Handy–Bessis bounds for a superconducting island with Josephson energy −4 cos φ − 6 cos 2φ + 2 sin 2φ

A superconducting island has H = 4n² + V in units of its charging energy e²/2C, with V = −4 cos φ − 6 cos 2φ + 2 sin 2φ. The phase φ has period 2π, and n = −i d/dφ counts Cooper pairs, with no cut-off. V has a local minimum of −10.3 at φ ≈ −0.139; a local minimum of −2.39 at φ ≈ 2.95; a local maximum of 6.00 at φ ≈ 1.57; a local maximum of 7.27 at φ ≈ −1.88. Bound the lowest level, E₀.

Bounds, including derived ones, are rounded outwards (lower ones down, upper ones up). Widths come from the printed numbers.

The lowest state has no node, so cₜ = ∫ψ cos tφ dφ and sₜ = ∫ψ sin tφ dφ are the moments of a positive measure. For a test function h, (H − E)h = R with
  R = −4h″ + (−4 cos φ − 6 cos 2φ + 2 sin 2φ − E)h.
At E = E₀, ∫Rψ dφ = 0. Taking h = cos tφ and sin tφ gives
  −3cₜ₊₂ − 2cₜ₊₁ + [4t² − E]cₜ − 2cₜ₋₁ − 3cₜ₋₂ + sₜ₊₂ − sₜ₋₂ = 0
  −cₜ₊₂ + cₜ₋₂ − 3sₜ₊₂ − 2sₜ₊₁ + [4t² − E]sₜ − 2sₜ₋₁ − 3sₜ₋₂ = 0
With c₀ = 1, in terms of E, c₁, s₁ and c₂,
  s₂ = 0.5E + 2c₁ + 3c₂
  s₃ = 0.2 − 0.3E − c₁ + 0.1Ec₁ + 2s₁ − 0.3Es₁ − 1.6c₂
  c₃ = −0.6 − 0.1E − 0.3Ec₁ + s₁ − 0.1Es₁ − 1.2c₂
  s₄ = 0.36 + 2.56E − 0.15E² + 10.4c₁ − 0.72Ec₁ − 1.6s₁ + 0.16Es₁ + 13.52c₂ − 0.8Ec₂
  c₄ = −0.48 + 0.92E − 0.05E² + 2.8c₁ − 0.04Ec₁ − 1.2s₁ + 0.12Es₁ + 10.64c₂ − 0.6Ec₂

Their Toeplitz matrix must be positive. Where that fails, some h has R > 0, which the integral above forbids at E₀. At E = −6,
  h = 2.7 + cos 2φ − 0.3 sin 2φ
  h″ = −4 cos 2φ + 1.2 sin 2φ
  R = 12.9 − 12.8 cos φ + 0.6 sin φ + 5.8 cos 2φ − 1.2 sin 2φ − 2 cos 3φ + 0.6 sin 3φ − 2.7 cos 4φ + 1.9 sin 4φ
R is positive, with minimum 0.68 at φ ≈ −0.133. As h > 0 too, the local energy E + R/h exceeds E, and E₀ > −6 (Barta).
At E = −4,
  h = 51.7 + 48 cos φ − 9 sin φ + 20 cos 2φ − 5 sin 2φ + 5 cos 3φ − 2 sin 3φ + cos 4φ − sin 4φ
  h″ = −48 cos φ + 9 sin φ − 80 cos 2φ + 20 sin 2φ − 45 cos 3φ + 18 sin 3φ − 16 cos 4φ + 16 sin 4φ
  R = 45.8 − 32.8 cos φ − 40 sin φ − 20.2 cos 2φ + 27.4 sin 2φ + 23 cos 3φ + 7 sin 3φ + 3 cos 4φ − 29 sin 4φ − 15 cos 5φ + 13 sin 5φ − 2 cos 6φ + 4 sin 6φ
R is positive, with minimum 1.6 at φ ≈ −1.10. Also h > 0, so E₀ > −4.
At E = −3.4,
  h = −44.2 − 64 cos φ + 5.5 sin φ − 20 cos 2φ + 6 sin 2φ − 6 cos 3φ + 2 sin 3φ − cos 4φ + sin 4φ
  h″ = 64 cos φ − 5.5 sin φ + 80 cos 2φ − 24 sin 2φ + 54 cos 3φ − 18 sin 3φ + 16 cos 4φ − 16 sin 4φ
  R = 43.72 − 39.3 cos φ − 18.8 sin φ + 21.2 cos 2φ + 11 sin 2φ − 7.9 cos 3φ − 15.7 sin 3φ − 1.4 cos 4φ + 25.4 sin 4φ + 18 cos 5φ − 14 sin 5φ + 2 cos 6φ − 4 sin 6φ
R is positive, with minimum 0.67 at φ ≈ −0.625. Here h changes sign at φ ≈ −2.43 and 2.58. Kept only where h < 0, so that hR < 0, the test function is a trial state of energy below E, so E₀ < −3.4.
The table has the best bounds found as more moments are used, each with an exactly checked h. Diagonalization guides the search for E. The interval's width is relative to the first excitation energy, E₁ − E₀ ≈ 6.64.

moments up to | matrix size | E₀ | width | seconds
harmonic 2 | 3 | [−10.3, 7.3] | 2.7 | 0.03
harmonic 4 | 5 | [−5.6, 0.9] | 0.98 | 0.03
harmonic 6 | 7 | [−3.90, −3.49] | 0.062 | 0.04
harmonic 8 | 9 | [−3.712, −3.699] | 0.0020 | 0.05
harmonic 10 | 11 | [−3.70546, −3.70525] | 3.2×10⁻⁵ | 0.08
harmonic 12 | 13 | [−3.7053567, −3.7053546] | 3.2×10⁻⁷ | 0.1
harmonic 14 | 15 | [−3.70535566, −3.70535564] | 3.0×10⁻⁹ | 0.2

Perturbation theory about the free island multiplies its lowest state by 1 + h₁ + h₂ + …, with
  h₁ = cos φ + 0.375 cos 2φ − 0.125 sin 2φ
  h₂ = (2160 cos φ − 720 sin φ + 288 cos 2φ + 240 cos 3φ − 80 sin 3φ + 36 cos 4φ − 27 sin 4φ)/2304
Its partial sums, of the terms as rounded, compare with the best bounds on E₀ as follows.

order | energy term | sum | (sum − nearer bound)/(E₁ − E₀)
0 and 1 | 0 | 0 | 0.56
2 | −3.25 | −3.250 | 0.069
3 | −2.25 | −5.500 | −0.27
4 | −7897/18432 ≈ −0.428 | −5.928 | −0.33
5 | 7489/3072 ≈ 2.438 | −3.490 | 0.032
6 | ≈ 3.876 | 0.386 | 0.62

Let E* be the lowest level for V = −4 cos φ − 6 cos 2φ + sin 2φ. With test functions h,
  R = −4h″ + (−4 cos φ − 6 cos 2φ + sin 2φ − E)h
  −3cₜ₊₂ − 2cₜ₊₁ + [4t² − E]cₜ − 2cₜ₋₁ − 3cₜ₋₂ + 0.5sₜ₊₂ − 0.5sₜ₋₂ = 0
  −0.5cₜ₊₂ + 0.5cₜ₋₂ − 3sₜ₊₂ − 2sₜ₊₁ + [4t² − E]sₜ − 2sₜ₋₁ − 3sₜ₋₂ = 0
  s₂ = E + 4c₁ + 6c₂
  s₃ = (4 − 24E − 92c₁ + 2Ec₁ + 83s₁ − 12Es₁ − 140c₂)/37
  c₃ = (−24 − 4E − 3c₁ − 12Ec₁ + 20s₁ − 2Es₁ − 48c₂)/37
At E = −6,
  h = 2.6 + cos 2φ
  h″ = −4 cos 2φ
  R = 12.6 − 12.4 cos φ + 6.4 cos 2φ + 2.6 sin 2φ − 2 cos 3φ − 3 cos 4φ + 0.5 sin 4φ
R is positive, with minimum 1.1 at φ ≈ −0.134. Also h > 0, so E* > −6.
Moments up to harmonic 14 put E* in [−3.61307524, −3.61307522], and E* − E₀ in [0.09228040, 0.09228044].